A particle in a convex hexagon

The vertices are A(0, 0), B(8, 2), C(6, 4), D(5, 4), E(1, 2) and F(0, 1). Bound the lowest eigenvalue λ of the continuum −∇² with hard walls.

Bounds are rounded outwards (lower ones down, upper ones up), and mean energies are rounded up. Gaps and errors come from the printed bounds.

Each side has a linear function d that vanishes on it, and a point's distance from it is d/|∇d|.

side | function | length | value at (9/2, 5/2) | length/distance
AB | d₁ = 4y − x | 2√17 | 11/2 | 68/11
BC | d₂ = 10 − x − y | 2√2 | 3 | 4/3
CD | d₃ = 4 − y | 1 | 3/2 | 2/3
DE | d₄ = x + 3 − 2y | 2√5 | 5/2 | 4
EF | d₅ = x + 1 − y | √2 | 3 | 2/3
FA | d₆ = x | 1 | 9/2 | 2/9

The area is S = 15.5, the perimeter P = 18.961, and the last column adds up to Q = 13.071. As d₁ + 2d₃ + d₄ = 11, the inradius is R ≤ 11/(√17 + 2 + √5) ≤ 1.316. With j = 2.4048255… the first zero of J₀, the classical inequalities for convex regions give:

name | inequality | bound
Hersch | λ ≥ (π/2R)² | 1.424
Makai | λ ≥ (πP/4S)² | 0.9230
Faber–Krahn | λ ≥ πj²/S | 1.172
Pólya–Szegő | λ ≤ j²Q/2S | 2.439
Pólya | λ ≤ (πP/2S)² | 3.693

Next, |∇ψ|² = (1/10)(∂xψ − 3∂yψ)² + (1/10)(3∂xψ + ∂yψ)². The longest chords in these directions are (11/13)×(1, −3) (between D and (76/13, 19/13)) and (5/2)×(3, 1) (between A and (15/2, 5/2)). On a chord t×v, the squared derivative along v costs at least π²/t², so λ ≥ π²(169/1210 + 2/125) ≥ 1.536.

Barta's bound is the infimum of −∇²φ/φ for a positive φ. With φ = d₁ d₂^0.7 d₄^0.9 d₆^0.8 that ratio is

0.42/d₂² + 0.45/d₄² + 0.16/d₆² + 4.2/(d₁d₂) + 16.2/(d₁d₄) + 1.6/(d₁d₆) − 1.26/(d₂d₄) + 1.12/(d₂d₆) − 1.44/(d₄d₆).

Exact Bernstein coefficients on 20 triangles show it to be at least 1.35. At (5, 2.9), where d = (6.6, 2.1, 1.1, 2.2, 3.1, 5), it is 1.365. This bound is below Hersch's.

Crouzeix–Raviart elements prove λ₂ ≥ 3.01, so Temple's bound is mean − variance/(3.01 − mean). The trial states are d₁d₂d₃d₄d₅d₆ times a polynomial. The mean energy and variance below belong to the polynomial that is best for Temple, and Rayleigh's upper bound has its own.

degree | terms | mean | variance | Temple | Rayleigh | gap/Rayleigh | time
0 | 1 | 3.766 | 23.7 | no bound | 3.766 | – | 8 ms
1 | 3 | 2.506 | 2.94 | no bound | 2.425 | – | 10 ms
2 | 6 | 2.224 | 1.706 | 0.053 | 2.167 | 98% | 10 ms
4 | 15 | 2.138 | 0.9556 | 1.042 | 2.075 | 50% | 20 ms
6 | 28 | 2.248 | 0.5156 | 1.571 | 2.059 | 24% | 50 ms
8 | 45 | 2.255 | 0.428 | 1.688 | 2.0538 | 18% | 60 ms

Lehmann–Goerisch with 916 quintic finite-element functions gives 2.051032 ≤ λ ≤ 2.051038. Measured from the latter, Temple's error at degree 8 is about 130 times Rayleigh's. At E, with 161.6°, ψ grows as r^1.11, but these polynomials as r².